The best order of 7 unequal parallel dipoles in a linear harmonic trap

7 classical particles move on the x axis: 5 of kind A (moment q = 2, trap energy 0.5x²), 1 of kind B (moment q = 3, trap energy 0.5x²) and 1 of kind C (moment q = 6, trap energy 0.5x²). A pair at distance r adds qq′/r³. Find the order in the ground state, and enclose its energy E₀.

Bounds, including the cost of other orders, are rounded outwards (lower ones down, upper ones up), and the closest rival's energy down and its slack up. Percentages come from the printed bounds.

Clusters first. Write each trap energy as kx²/2. The k total 7, so Lagrange's identity bounds the trap energy below by Σ_pairs kk′r²/14, and each pair can be minimized alone.
pair | number | energy | best r | minimum
AA | 10 | (1/14)r² + 4/r³ | 2.426 | 0.7005
AB | 5 | (1/14)r² + 6/r³ | 2.631 | 0.8239
AC | 5 | (1/14)r² + 12/r³ | 3.022 | 1.0871
BC | 1 | (1/14)r² + 18/r³ | 3.277 | 1.2785
So E₀ ≥ 17.83. The sum of a triple's three such pair energies has the minimum (certified as below) AAA 2.775 (×10), AAB 3.032 (×10), AAC 3.576 (×10), BAC 3.872 (×5). Each pair lies in 5 triples, and dividing the total by 5 gives E₀ ≥ 22.63. The 35 clusters of 4, divided by 10, give 27.05. The 21 clusters of 5, divided by 10, give 31.20.

In a fixed order each pair energy is convex in x′ − x, so it lies above its tangent at trial positions, a constant force 3qq′/r⁴. The particles then decouple. With G the net force on one from the others, minimizing kx²/2 − Gx gives E ≥ E_trial − Σ (kx − G)²/(2k) for that whole order. Take BAAAAAC at −3.94, −2.43, −1.21, −0.04, 1.13, 2.35, 4.14. For each later particle, a row gives the distance, the pair energy and the force on that particle.
B₁ | 1.51, 1.7427, 3.4623 | 2.73, 0.2949, 0.3241 | 3.9, 0.1011, 0.0778 | 5.07, 0.046, 0.0272 | 6.29, 0.0241, 0.0115 | 8.08, 0.0341, 0.0127
A₂ | 1.22, 2.2028, 5.4168 | 2.39, 0.293, 0.3678 | 3.56, 0.0887, 0.0747 | 4.78, 0.0366, 0.023 | 6.57, 0.0423, 0.0193
A₃ | 1.17, 2.4975, 6.4038 | 2.34, 0.3122, 0.4002 | 3.56, 0.0887, 0.0747 | 5.35, 0.0784, 0.0439
A₄ | 1.17, 2.4975, 6.4038 | 2.39, 0.293, 0.3678 | 4.18, 0.1643, 0.1179
A₅ | 1.22, 2.2028, 5.4168 | 3.01, 0.44, 0.4386
A₆ | 1.79, 2.0923, 3.5066
particle | G | kx | slack
B₁ | −3.9156 | −3.94 | 0.000298
A₂ | −2.4393 | −2.43 | 4.32×10⁻⁵
A₃ | −1.1817 | −1.21 | 0.000400
A₄ | −0.0401 | −0.04 | 5.00×10⁻⁹
A₅ | 1.0505 | 1.13 | 0.00316
A₆ | 2.3872 | 2.35 | 0.000692
C₇ | 4.139 | 4.14 | 5.00×10⁻⁷
The rows' pair energies sum to 2.2429 + 2.6634 + 2.9768 + 2.9548 + 2.6428 + 2.0923, and the trap adds 23.4166. The minimum for BAAAAAC is therefore in [38.9850, 38.9897].

trial for BAAAAAC | lower | upper | gap/E₀
equal spacing 1.3 from −3.9, matched to the equilibrium | −79 | 42 | 310%
equilibrium rounded to 0.1 | 34.1 | 39.1 | 13%
equilibrium rounded to 0.01 | 38.9850 | 38.9897 | 0.012%
equilibrium rounded to 0.001 | 38.98928 | 38.98952 | 0.00062%
Measured from the final upper bound, the cluster bounds leave 54%, 42%, 31% and 20%.

The closest rival, ABAAAAC, taken at −4, −2.51, −1.18, −0.01, 1.16, 2.38, 4.16, has the unbalanced forces 0.079, −0.209, 0.199, 0.031, −0.101, −0.068, 0.069, so it can't go below its energy less its slack, 40.001 − 0.056 = 39.945. Certifying all 21 orders (up to reflection) at their equilibria, in interval arithmetic, took 0.04 s. The table has the lowest 14 and the highest two.
rank | order | spacings | E, at least
1 | BAAAAAC | 1.51, 1.22, 1.17, 1.17, 1.22, 1.79 | 38.98951
2 | ABAAAAC | 1.48, 1.34, 1.17, 1.17, 1.22, 1.79 | 40.00
3 | AAAAABC | 1.36, 1.22, 1.17, 1.17, 1.34, 1.93 | 40.21
4 | AABAAAC | 1.36, 1.33, 1.28, 1.17, 1.22, 1.79 | 40.52
5 | AAAABAC | 1.36, 1.21, 1.17, 1.28, 1.34, 1.79 | 40.58
6 | AAABAAC | 1.36, 1.21, 1.28, 1.28, 1.22, 1.78 | 40.70
7 | ACAAAAB | 1.71, 1.57, 1.17, 1.16, 1.21, 1.50 | 42.14
8 | AAAAACB | 1.36, 1.21, 1.16, 1.16, 1.57, 1.89 | 42.38
9 | ABAAACA | 1.48, 1.33, 1.16, 1.16, 1.57, 1.71 | 43.17
10 | AABAACA | 1.35, 1.32, 1.27, 1.16, 1.57, 1.71 | 43.72
11 | AACAAAB | 1.35, 1.55, 1.50, 1.16, 1.21, 1.50 | 43.74
12 | AAAACAB | 1.35, 1.21, 1.16, 1.50, 1.55, 1.50 | 43.82
13 | AAABACA | 1.35, 1.21, 1.27, 1.28, 1.57, 1.71 | 43.94
14 | AAAABCA | 1.35, 1.21, 1.16, 1.27, 1.71, 1.70 | 43.99
20 | AAABCAA | 1.35, 1.20, 1.27, 1.63, 1.54, 1.34 | 45.79
21 | AAACBAA | 1.34, 1.20, 1.49, 1.63, 1.31, 1.34 | 46.13
The first equilibrium's energy is at most 38.98952. So 38.98951 ≤ E₀ ≤ 38.98952, and the ground state is BAAAAAC. Any inequivalent order costs at least 1.0 more, about 2.6% of E₀.